Enclosing the natural occupation numbers of maltol

Maltol, C₆H₆O₃, has the SMILES Cc1occc(=O)c1O, whose order numbers its heavy atoms. Its heavy atoms are held planar, with these (x, y, z) in Å and their images under x → −x: C1 (0, 0.49, −2.22), C2 (0, 0.03, −0.80), O3 (0, −1.33, −0.67), C4 (0, −1.89, 0.56), C5 (0, −1.18, 1.71), C6 (0, 0.26, 1.66), O7 (0, 1.05, 2.62), C8 (0, 0.82, 0.30), O9 (0, 2.17, 0.25), H on C1 (0, 1.58, −2.26), H on C1 (0.88, 0.12, −2.76), H on O9 (0, 2.43, 1.20). The other hydrogens lie on the outer bisectors, with C–H = 1.09 Å. π means odd in x. Ĥ is the Coulomb Hamiltonian of 8 of its 12 valence π electrons (58 electrons in all are frozen) in 8 orbitals: π₃² π₄² π₅² π₆² of Hartree–Fock (RHF) in 6-31G, and the 4 virtual π combinations closest to the STO-3G space. Its rounded integrals define a finite-basis problem, not the continuum one. Energies are in mEh, with totals counted from E(RHF) = −455.056 Eh. The Fock levels are π₃ −577 (44% on C1), π₄ −532 (34% on O7), π₅ −396 (40% on C5), π₆ −341 (27% on C8), π₇ 134 (30% on C6), π₈ 209, π₉ 383 (31% on C6) and π₁₀ 657 (49% on H). Percentages are uncertified weights of orbitals on atoms (all H together) and, below, of vectors in excitations i → a of the RHF determinant (only the largest are listed).

ψ is the lowest of 1764 ¹A′ states (in Cs), and n₁ ≥ … ≥ n₈ are the eigenvalues of its spin-summed one-electron density matrix. Given sharp floors L under its energy and β under the next level, bound them from the energies E and occupations of trial states φ: Ritz vectors in the Hartree–Fock determinant's Krylov spaces. Bounds are rounded outwards. Widths are taken from the printed bounds; other table entries, intermediate steps and diagnostics use unrounded values.

As an exception, sums of occupations come from their rounded bounds. The margin (±) from Weyl's inequality is rounded up.

The second ¹A′ level (71% π₆ → π₇), rounded down, is β = 218. A verified Cholesky factorization of Ĥ − β plus a rank-one term proves that only ψ lies below it (this step needs the whole matrix, and is not timed below). A converged Temple bound gives L ≈ −63.3733. By Eckart, the angle between φ and ψ has sin²θ ≤ (E − L)/(β − L). Half of any orbital's occupation is a probability, sin²α, and no measurement separates two states by more than their angle, so α moves by at most θ. By min–max this holds for each n_k.

Krylov 4 lies 0.99266 above L, so θ ≤ arcsin √(0.99266/281.373) ≈ 0.05944. Its n₅ = 0.0602 has α = 0.1744, so ψ's lies between 2 sin²(0.1744 − θ) and 2 sin²(0.1744 + θ), in [0.026, 0.108]. Its n₄ = 1.9398 has α = 1.3965, so ψ's lies between 2 sin²(1.3965 − θ) and 2 sin²(1.3965 + θ), in [1.892, 1.974]. Weyl's inequality with the trace distance gives only n₅ = 0.0602 ± 0.119, which does not even prove it positive. The last column divides by the uncertified true n₅ = 0.0675.
φ | dimension | ms to find φ | E − L | θ ≤ | true θ (uncertified) | n₄ of φ | of ψ | n₅ of φ | of ψ | width/n₅
RHF | 1 | <0.1 | 63.4 | 0.495 | 0.29 | 2 | [1.549, 2] | 0 | [0, 0.451] | 6.7
Krylov 2 | 2 | 10 | 11.2 | 0.201 | 0.13 | 1.9713 | [1.800, 2] | 0.0283 | [0, 0.199] | 2.9
Krylov 4 | 4 | 18 | 0.993 | 0.0595 | 0.049 | 1.9398 | [1.892, 1.974] | 0.0602 | [0.026, 0.108] | 1.2
Krylov 6 | 6 | 26 | 0.167 | 0.0244 | 0.019 | 1.9353 | [1.916, 1.952] | 0.0658 | [0.049, 0.085] | 0.53
Krylov 8 | 8 | 35 | 0.0233 | 0.00911 | 0.0066 | 1.9341 | [1.927, 1.941] | 0.0673 | [0.060, 0.075] | 0.22
Krylov 12 | 12 | 54 | 0.000650 | 0.00152 | 0.0011 | 1.9340 | [1.9329, 1.9351] | 0.0676 | [0.0664, 0.0687] | 0.034

With Krylov 12's θ ≤ 0.00152:
occupation | φ's natural orbital | in φ | α | in ψ
n₁ | 79% π₃ | 1.9915 | 1.5056 | [1.99111, 1.99191]
n₂ | 69% π₄ | 1.9776 | 1.4648 | [1.9769, 1.9783]
n₃ | 69% π₅ | 1.9402 | 1.3971 | [1.9392, 1.9413]
n₄ | 65% π₆ | 1.9340 | 1.3881 | [1.9329, 1.9351]
n₅ | 96% π₇ | 0.0676 | 0.1849 | [0.0664, 0.0687]
n₆ | 99% π₈ | 0.0549 | 0.1665 | [0.0539, 0.0560]
n₇ | 96% π₉ | 0.0254 | 0.1129 | [0.0247, 0.0261]
n₈ | 99% π₁₀ | 0.0087 | 0.0662 | [0.00834, 0.00916]

The weak occupations, from n₅ on, add up to [0.1533, 0.1600], while 8 less the others gives [0.1533, 0.1599]. Between 0.02 and 1.98, a common rule for choosing active orbitals, lie n₂ to n₇, and provably no others. Lowering L by 0.1 would widen n₅ to [0.054, 0.082], by 1 to [0.031, 0.118] and by 10 to [0, 0.264].